Onsager's lower bound for the copernicium atom

The copernicium atom has 112 electrons and a fixed nucleus, with H = Σᵢ(−½∇ᵢ² − 112/rᵢ) + W (continuum, nonrelativistic, atomic units), where W sums 1/rᵢⱼ over 6216 pairs. Bound its lowest energy E by replacing W with a one-electron potential.

Bounds are rounded outwards (lower ones down, upper ones up). Gaps and percentages come from the printed numbers.

The Hartree–Fock determinant [Rn] 5f¹⁴ 6d¹⁰ 7s² ¹S gives E ≤ −40937. Its repulsion, 15174, is a spherical Hartree energy of 15769 less X = 595 for exchange and self-interaction. Dropping W leaves hydrogenic shells with 2, 8, 18, 32, 50 and 2 electrons, so E ≥ −112²(2/2 + 8/8 + 18/18 + 32/32 + 50/50 + 2/72) ≥ −63069.

Smear each electron into a unit cloud ∝ exp(−|x − xᵢ|²/s²). By Newton's theorem two clouds repel by at most 1/rᵢⱼ, and the 112 clouds minus any screening charge σ have positive Coulomb energy, a square that we drop. If σ is a sum of Gaussians with charges q and radii a,

W ≥ Σᵢu(rᵢ) − D,  u(r) = Σq erf(r/√(a² + s²))/r − 1/(√(2π)s),  D = ΣΣqq′/√(π(a² + a′²)).

The electrons are now independent, so E is at least the sum of the 112 lowest levels of −½∇² − 112/r + u, less D. One Gaussian, with q = 83.1, a = 0.2 and s = 0.05, makes u = 83.1 erf(r/√0.0425)/r − 1/(0.05√(2π)) and D = 83.1²/(0.2√(2π)) ≤ 13774.70. Sturm counts bound the levels from below, per electron: 1s² −5826.00, 2s² −1132.73, 2p⁶ −1129.48, 3s² −303.12, 3p⁶ −296.97, 3d¹⁰ −284.03, 4s² −87.94, 4p⁶ −81.94, 4d¹⁰ −68.97, 4f¹⁴ −46.42, 5s² −44.61, 5p⁶ −42.13, 5d¹⁰ −37.26, 5f¹⁴ −30.35, 6s² −29.58, 6p⁶ −28.38, 6d¹⁰ −26.04, 5g² −24.77, so E ≥ −29608.68 − 13774.70 ≥ −43384.

Mean radii run from 0.013 to 3.6, so let each electron take, at each r, the allowed s that makes u largest. Each row refits the parameters (the first four rows start from the later ones), and its gap is measured from −40937.

Gaussians in σ | total charge | allowed widths | E ≥ | gap | gap/X | seconds
1 | 83.1 | 0.05 | −43384 | 2447 | 4.11 | 0.6
6 | 111.16 | 0.039 | −42312 | 1375 | 2.31 | 0.7
6 | 111.1 | 0.023, 0.087 | −41798 | 861 | 1.45 | 1
6 | 111.2 | 0.018, 0.047, 0.15 | −41657 | 720 | 1.21 | 1
1 | 81.9 | all | −42949 | 2012 | 3.38 | 0.5
2 | 99.6 | all | −41748 | 811 | 1.36 | 0.5
3 | 106.3 | all | −41555 | 618 | 1.04 | 1
4 | 108.8 | all | −41528 | 591 | 0.993 | 2
5 | 111.5 | all | −41520 | 583 | 0.980 | 2
6 | 111.6 | all | −41518 | 581 | 0.976 | 2

Of the first row's gap, more Gaussians alone remove 44%, free widths alone 18%, and both 76%.

With the single width 0.039, (q, a) = (0.66, 0.033), (3.8, 0.047), (12.9, 0.075), (33.7, 0.18), (39.7, 0.5), (20.4, 1.4) gives D ≤ 14958.29 and, per electron, the lower bounds 1s² −5717.28, 2s² −1057.55, 2p⁶ −1045.30, 3s² −286.97, 3p⁶ −275.81, 3d¹⁰ −250.59, 4s² −86.37, 4p⁶ −80.19, 4d¹⁰ −67.23, 4f¹⁴ −47.53, 5s² −28.00, 5p⁶ −25.22, 5d¹⁰ −19.81, 6s² −12.77, 5f¹⁴ −12.73, 6p⁶ −11.85, 6d¹⁰ −10.41, 7s² −10.37, so E ≥ −27352.88 − 14958.29 ≥ −42312.

The last row's (q, a) = (1.4, 0.012), (4.9, 0.033), (13.5, 0.079), (32.1, 0.19), (38.1, 0.49), (21.6, 1.3) gives D ≤ 15668.18 (the unrounded sum of self-energies near 65.2, 290, 920, 2164, 1182, 143 and cross terms near 220, 267, 266, 123, 26.2, 872, 920, 429, 91.8, 2376, 1169, 253, 2626, 595, 668). At a few radii, with one term for each Gaussian and the smeared electron's self-energy last, adding the terms as rounded:

r | best s | u(r) | screened charge 112 − ru
0.01 | 0.0096 | 90 + 156 + 190 + 190 + 88 + 19 − 42 = 691 | 105.1
0.03 | 0.015 | 45 + 124 + 181 + 188 + 88 + 19 − 27 = 618 | 93.5
0.1 | 0.033 | 14.0 + 48.9 + 121.7 + 172.3 + 86.3 + 18.7 − 12.1 = 449.8 | 67.0
0.3 | 0.081 | 4.7 + 16.3 + 45.0 + 102.7 + 77.1 + 18.4 − 4.9 = 259.3 | 34.2
1 | 0.29 | 1.40 + 4.90 + 13.50 + 32.10 + 37.60 + 15.37 − 1.38 = 103.49 | 8.5
3 | 1.1 | 0.47 + 1.63 + 4.50 + 10.70 + 12.69 + 7.11 − 0.36 = 36.74 | 1.8
10 | 4.1 | 0.140 + 0.490 + 1.349 + 3.208 + 3.808 + 2.158 − 0.097 = 11.056 | 1.4

Its lowest levels, beside those of the bare nucleus:

subshell | electrons | −112²/2n² | level ≥ | running sum
1s | 2 | −6272 | −5593.77 | −11187.54
2s | 2 | −1568 | −1017.00 | −13221.54
2p | 6 | −1568 | −992.78 | −19178.22
3s | 2 | −697 | −276.61 | −19731.44
3p | 6 | −697 | −263.69 | −21313.58
3d | 10 | −697 | −238.81 | −23701.68
4s | 2 | −392 | −79.07 | −23859.82
4p | 6 | −392 | −72.57 | −24295.24
4d | 10 | −392 | −60.13 | −24896.54
4f | 14 | −392 | −42.53 | −25491.96
5s | 2 | −251 | −19.94 | −25531.84
5p | 6 | −251 | −17.04 | −25634.08
5d | 10 | −251 | −11.68 | −25750.88
5f | 14 | −251 | −4.72 | −25816.96
6s | 2 | −174 | −3.58 | −25824.12
6p | 6 | −174 | −2.57 | −25839.54
6d | 10 | −174 | −0.93 | −25848.84
7s | 2 | −128 | −0.43 | −25849.70

So E ≥ −25849.70 − 15668.18 ≥ −41518, and the gap of 581 is 1.4% of the upper bound's size and 3.8% of the repulsion. Deleting each Gaussian in turn, without refitting, costs 70, 402, 1607, 3938, 1922 and 178.

Evaluating each step in the determinant splits the gap (uncertified):

source | first row | last row
smearing | 883 | 252
square: clouds about their mean | 530 | 323
square: that mean minus σ | 861 | 2
the rest: orbital relaxation, mesh and rounding | 173 | 4

The hole energy, u minus the potential of σ, stands in for exchange. Per electron:

orbital | ⟨r⟩ | s there | exchange | hole energy | ratio
1s | 0.013 | 0.010 | −39.7 | −60.3 | 1.5
2s | 0.056 | 0.022 | −16.9 | −29.2 | 1.7
2p | 0.047 | 0.020 | −16.9 | −32.3 | 1.9
3s | 0.14 | 0.043 | −8.99 | −16.2 | 1.8
3p | 0.13 | 0.040 | −8.87 | −17.0 | 1.9
3d | 0.11 | 0.035 | −8.76 | −18.1 | 2.1
4s | 0.28 | 0.075 | −4.96 | −9.10 | 1.8
4p | 0.28 | 0.075 | −4.81 | −9.30 | 1.9
4d | 0.27 | 0.073 | −4.56 | −9.47 | 2.1
4f | 0.25 | 0.068 | −4.22 | −9.61 | 2.3
5s | 0.55 | 0.15 | −2.63 | −4.86 | 1.8
5p | 0.57 | 0.15 | −2.48 | −4.79 | 1.9
5d | 0.60 | 0.16 | −2.18 | −4.56 | 2.1
5f | 0.68 | 0.18 | −1.65 | −3.97 | 2.4
6s | 1.2 | 0.36 | −1.04 | −2.10 | 2.0
6p | 1.3 | 0.40 | −0.904 | −1.91 | 2.1
6d | 1.6 | 0.50 | −0.601 | −1.45 | 2.4
7s | 3.6 | 1.4 | −0.169 | −0.487 | 2.9

Summed over the determinant's electrons, hole energies overshoot exchange by 41, 117, 157, 160, 75, 17 and 0.64 in shells n = 1, 2, 3, 4, 5, 6 and 7. The Thomas–Fermi energy −0.768745 × 112^(7/3) = −46483 is provably too low, and with Scott's term 112²/2 it becomes −40211, which is provably too high. The gap is 2431 times the 7s orbital's binding energy, 0.239, far too coarse for ionization energies.